H₂⁺ at a bond length of 4 in a spheroidal cavity, lowest σu state: a moment bootstrap for the energy, and which identities to add

An electron moves around two fixed nuclei on the z axis: A, of charge 1, at z = −2, and B, of charge 1, at z = 2. Its distances are a from A and b from B. A hard wall confines it to a + b ≤ 20. E is the lowest level with angular momentum 0 about the z axis that is odd in z. In atomic units, without the constant Coulomb energy between A and B,
  H = −∇²/2 + V, with V = −1/a − 1/b.
A large variational calculation gives E ≈ −0.695549 (computed). The task is to prove a lower bound without a basis set.

Use the prolate spheroidal coordinates λ = (a + b)/4 and μ = (a − b)/4, and let p = λ² − μ², so that 1 ≤ λ ≤ 5, −1 ≤ μ ≤ 1 and V = −λ/p. The lowest state is unique and has no nodes beyond those that its symmetry forces, so it is χ times a function of λ and μ that is even in μ, where χ = z. As ∇²χ = 0, ∇²(χf) = χΔf, where Δf = ∇²f + 2∇χ·∇f/χ. Then
  |∇λ|² = (λ² − 1)/(4p), |∇μ|² = (1 − μ²)/(4p), ∇λ·∇μ = 0, Δλ = λ/p − 1/(2λp), Δμ = 1/(2μp) − μ/p.

Let ψ be the lowest state, ⟨X⟩ the mean of X with weight |ψ|², and g = ∇ ln(ψ/χ). For any function f, ⟨f(H − E)⟩ = 0, which after integrating by parts reads
  ⟨f|g|²/2 + f(V − E) − Δf/4⟩ = 0.
For any vector field Y, integrating by parts gives
  ⟨Y·g + div Y/2⟩ = 0,
where div includes the weight |χ|², so that div(h∇v) = ∇h·∇v + hΔv. Here Y and ∇f must stay bounded near the charges, have no jumps, and grow at most like a power, so that no boundary term is left. The bootstrap keeps a few of these identities, forgets that they come from a wave function, and allows any probability distribution of the configuration and of g that satisfies them. The bound is the lowest energy of any allowed distribution. An identity that this distribution already satisfies can't improve it alone. One that it violates may not either, if other distributions tie with it. To prove a bound, add the identities with multipliers, so that f and Y become sums. Completing the square in g gives
  ⟨f(V − E) − Δf/4 + div Y/2 − |Y|²/(2f)⟩ ≤ 0, provided that f ≥ 0.
So if the function in these brackets is nowhere negative with E₀ in place of E, then (E − E₀)⟨f⟩ ≥ 0, and E ≥ E₀. “Proved” means that this was verified rigorously for all configurations by Bernstein subdivision. Proved bounds are rounded down, and the gaps and their percentages come from the bounds and E as printed. Limits are for ε → 0⁺, and a vanishing probability can still add to a mean that is large there. The distributions are rounded, so they meet even the kept identities only to within about 3% of their terms.

Each round scans a list of 26 simple identities for single additions, taking each f with its matching Y. It also looks for groups, by adding all the identities up to some degree and, if they gain, dropping the least useful in turn. It sets aside additions that gain too little, are numerically doubtful, or would bring more than 6 new identities or 17 in all. Of the rest it keeps the one with the largest estimate of ln(old gap/new gap)/(n + 1), even if another has a better bound. Here n is the number of identities added, and the gap is to the computed E. Any other additions shown are picked afterwards, and only if their bounds are worse and don't nearly tie. The tests on the distributions also come afterwards, and play no part in the choice.

Start with (1) and (2):
  (1) f = 1: ⟨|g|²⟩/2 − ⟨λ/p⟩ − E = 0.
  (2) Y = ∇λ: ⟨∇λ·g⟩ + ⟨λ/p⟩/2 − ⟨1/(λp)⟩/4 = 0.
With f = 1 and Y = 4∇λ, E ≥ −1.8 is proved, which leaves a gap of 1.1 to the computed E.
The allowed distribution with the lowest energy is about this one (computed), which no wave function has:
  probability 1 at λ = 5, μ = 1 (at the wall, on the axis, 8.0 from B), with g = −4∇λ
  probability 7.2ε at λ = 1 + ε, μ = 1 (at B), with g = −4∇λ

Round 1. Some of the candidate identities, tested on this distribution with E = −1.8:
  (3) Y = λ∇λ: ⟨λ∇λ·g⟩ + 5⟨λ²/p⟩/8 − 3⟨1/p⟩/8 = 0.
    Here the left side is −5.00 + 2.90 − 1.37 ≈ −3.47.
  (4) f = λ²: ⟨λ²|g|²⟩/2 + 3⟨1/p⟩/8 − 5⟨λ²/p⟩/8 − ⟨λ³/p⟩ − E⟨λ²⟩ = 0.
    Here the left side is 50.0 + 1.4 − 2.9 − 8.8 + 45.0 ≈ 84.7.
  (5) Y = λ²∇λ: ⟨λ²∇λ·g⟩ + 3⟨λ³/p⟩/4 − ⟨λ/p⟩/2 = 0.
    Here the left side is −25.0 + 6.6 − 1.9 ≈ −20.3.
  (6) f = λ: ⟨λ|g|²⟩/2 + ⟨1/(λp)⟩/8 − ⟨λ/p⟩/4 − ⟨λ²/p⟩ − E⟨λ⟩ = 0.
    Here the left side is 10.0 + 0.5 − 1.0 − 4.6 + 9.0 ≈ 13.9.
  (7) Y = μ∇μ: ⟨μ∇μ·g⟩ + 3⟨1/p⟩/8 − 5⟨μ²/p⟩/8 = 0.
    Here the left side is 0 + 1.37 − 2.28 ≈ −0.91.
Adding identities to those kept so far would give (computed):
  (3): E ≥ −1.26
  (4) and (5): E ≥ −1.26
  (3) and (6): E ≥ −1.25
  (6) and (7): E ≥ −0.72
Keep (6) and (7). Leaving one of them out would give, for example (computed):
  (6) alone: E ≥ −1.25
  (7) alone: E ≥ −0.88
With f = 1 + 0.25λ and Y = 3.875∇λ − 1.4μ∇μ, E ≥ −0.72 is proved, which leaves a gap of 0.024.
The allowed distribution with the lowest energy is left out, because once rounded it would make an addition that gains look useless.

Round 2. Some of the candidate identities:
  (8) Y = μ²∇λ: ⟨μ²∇λ·g⟩ + ⟨λμ²/p⟩/2 − ⟨μ²/(λp)⟩/4 = 0.
  (9) f = μ²: ⟨μ²|g|²⟩/2 − 3⟨1/p⟩/8 + 5⟨μ²/p⟩/8 − ⟨λμ²/p⟩ − E⟨μ²⟩ = 0.
Adding identities to those kept so far would give (computed):
  (3): E ≥ −0.7191
  (5): E ≥ −0.7180
  (8) and (9): E ≥ −0.7090
Keep (8) and (9). Leaving one of them out would give, for example (computed):
  (8) alone: E ≥ −0.7170
  (9) alone: E ≥ −0.7139
With f = 1 + 0.26λ + 0.21μ² and Y = (4 + 0.44μ²)∇λ − 1.362μ∇μ, E ≥ −0.7094 is proved, which leaves a gap of 0.014.
The allowed distribution with the lowest energy is left out, because once rounded it would make an addition that gains look useless.

Round 3. Some of the candidate identities:
  (10) f = λμ²: ⟨λμ²|g|²⟩/2 − 3⟨λ/p⟩/8 + ⟨μ²/(λp)⟩/8 + 3⟨λμ²/p⟩/8 − ⟨λ²μ²/p⟩ − E⟨λμ²⟩ = 0.
  (11) Y = λμ²∇λ: ⟨λμ²∇λ·g⟩ + 5⟨λ²μ²/p⟩/8 − 3⟨μ²/p⟩/8 = 0.
Adding identities to those kept so far would give (computed):
  (5): E ≥ −0.7051
  (3): E ≥ −0.7081
  (10) and (11): no gain (meaning under about 1% of what is left to gain)
Keep (5). With f = 1 + 0.45λ + 0.24μ² and Y = (4.604 + 0.15λ² + 0.4μ²)∇λ − 1.593μ∇μ, E ≥ −0.7054 is proved, which leaves a gap of 0.0099.
The allowed distribution with the lowest energy is about this one (computed), which no wave function has:
  probability 0.454 at λ = 1.477, μ = 0.56 (1.8 from B), with g = −2.91∇λ + 0.51∇μ
  probability 0.33 at λ = 1.47, μ = 1 (on the axis, 0.94 from B), with g = −2.8∇λ + 0.84∇μ
  probability 0.21 at λ = 1, μ = 0.8 (between A and B, 0.40 from B), with g = −3.12∇λ + 0.79∇μ
  probability 0.006 at λ = 5, μ = 0 (at the wall, in the midplane), with g = −2.57∇λ

Round 4. Some of the candidate identities, tested on this distribution with E = −0.7054:
  (12) Y = λ²μ∇μ: ⟨λ²μ∇μ·g⟩ + 3⟨λ²/p⟩/8 − 5⟨λ²μ²/p⟩/8 = 0.
    Here the left side is 0.059 + 0.650 − 0.721 ≈ −0.012.
  (3) as above.
    Here the left side is −0.67 + 1.08 − 0.42 ≈ −0.01.
  (13) Y = λ³∇λ: ⟨λ³∇λ·g⟩ + 7⟨λ⁴/p⟩/8 − 5⟨λ²/p⟩/8 = 0.
    Here the left side is −1.87 + 2.82 − 1.08 ≈ −0.13.
  (11) as above.
    Here the left side is −0.436 + 0.721 − 0.275 ≈ 0.010.
Adding identities to those kept so far would give (computed):
  (12): E ≥ −0.7046
  (3): no gain
  (13): E ≥ −0.7027
  (11): E ≥ −0.7050
Keep (13). With f = 1 + 0.867λ + 0.29μ² and Y = (5.797 + 0.67λ² + 0.3μ² − 0.08λ³)∇λ − 2.12μ∇μ, E ≥ −0.703 is proved, which leaves a gap of 0.0075.
The allowed distribution with the lowest energy is about this one (computed), which no wave function has:
  probability 0.331 at λ = 1.41, μ = 1 (on the axis, 0.82 from B), with g = −2.87∇λ + 0.84∇μ
  probability 0.25 at λ = 1, μ = 0.75 (between A and B, 0.50 from B), with g = −3.23∇λ + 0.78∇μ
  probability 0.23 at λ = 1.403, μ = 0.76 (1.3 from B), with g = −2.96∇λ + 0.68∇μ
  probability 0.17 at λ = 1.68, μ = 0 (in the midplane), with g = −2.98∇λ
  probability 0.019 at λ = 3, μ = 0 (in the midplane), with g = −2.68∇λ

Round 5. Some of the candidate identities, tested on this distribution with E = −0.703:
  (14) Y = λμ∇μ: ⟨λμ∇μ·g⟩ + 3⟨λ/p⟩/8 − 5⟨λμ²/p⟩/8 = 0.
    Here the left side is 0.049 + 0.519 − 0.580 ≈ −0.012.
  (3) as above.
    Here the left side is −0.67 + 1.09 − 0.43 ≈ −0.01.
  (4) as above.
    Here the left side is 1.53 + 0.43 − 1.09 − 2.31 + 1.41 ≈ −0.03.
Adding identities to those kept so far would give (computed):
  (14): E ≥ −0.7007
  (3): E ≥ −0.6984
  (4): E ≥ −0.7007
Keep (3). With f = 1 + 0.266λ + 0.207μ² and Y = (5.1594 − 2.2λ + 1.3λ² + 0.43μ² − 0.22λ³)∇λ − 1.349μ∇μ, E ≥ −0.6986 is proved, which leaves a gap of 0.0031.
The allowed distribution with the lowest energy is about this one (computed), which no wave function has:
  probability 0.709 at λ = 1.315, μ = 0.69 (1.3 from B), with g = −2.91∇λ + 0.64∇μ
  probability 0.13 at λ = 2.2, μ = 1 (on the axis, 2.4 from B), with g = −2.62∇λ + 0.75∇μ
  probability 0.085 at λ = 1.37, μ = 1 (on the axis, 0.74 from B), with g = −2.83∇λ + 0.858∇μ
  probability 0.076 at λ = 1, μ = 0.85 (between A and B, 0.30 from B), with g = −3.07∇λ + 0.81∇μ
  probability 0.26ε at λ = 1 + ε, μ = 1 (at B), with g = −3.03∇λ + 0.916∇μ

Round 6. Some of the candidate identities, tested on this distribution with E = −0.6986:
  (12) as above.
    Here the left side is 0.070 + 0.648 − 0.712 ≈ 0.006.
  (15) Y = μ³∇μ: ⟨μ³∇μ·g⟩ + 5⟨μ²/p⟩/8 − 7⟨μ⁴/p⟩/8 = 0.
    Here the left side is 0.025 + 0.455 − 0.465 ≈ 0.015.
  (16) Y = μ⁵∇μ: ⟨μ⁵∇μ·g⟩ + 7⟨μ⁴/p⟩/8 − 9⟨μ⁶/p⟩/8 = 0.
    Here the left side is 0.014 + 0.465 − 0.478 ≈ 0.001.
  (4) as above.
    Here the left side is 1.49 + 0.41 − 1.08 − 2.30 + 1.46 ≈ −0.02.
Adding identities to those kept so far would give (computed):
  (12): no gain
  (15): E ≥ −0.69796
  (16): no gain
  (4): E ≥ −0.69822
  (15) and (16): E ≥ −0.69752
Keep (15) and (16). With f = 1 + 0.079λ + 0.059μ² and Y = (4.5561 − 2.1λ + 1.002λ² + 0.12μ² − 0.16λ³)∇λ + (−1.236μ + 0.15μ³ − 0.03μ⁵)∇μ, E ≥ −0.69758 is proved, which leaves a gap of 0.0020.
One more round was tried, but did not end in a better proved bound.

With 11 identities, the gap is 0.18% of the first one.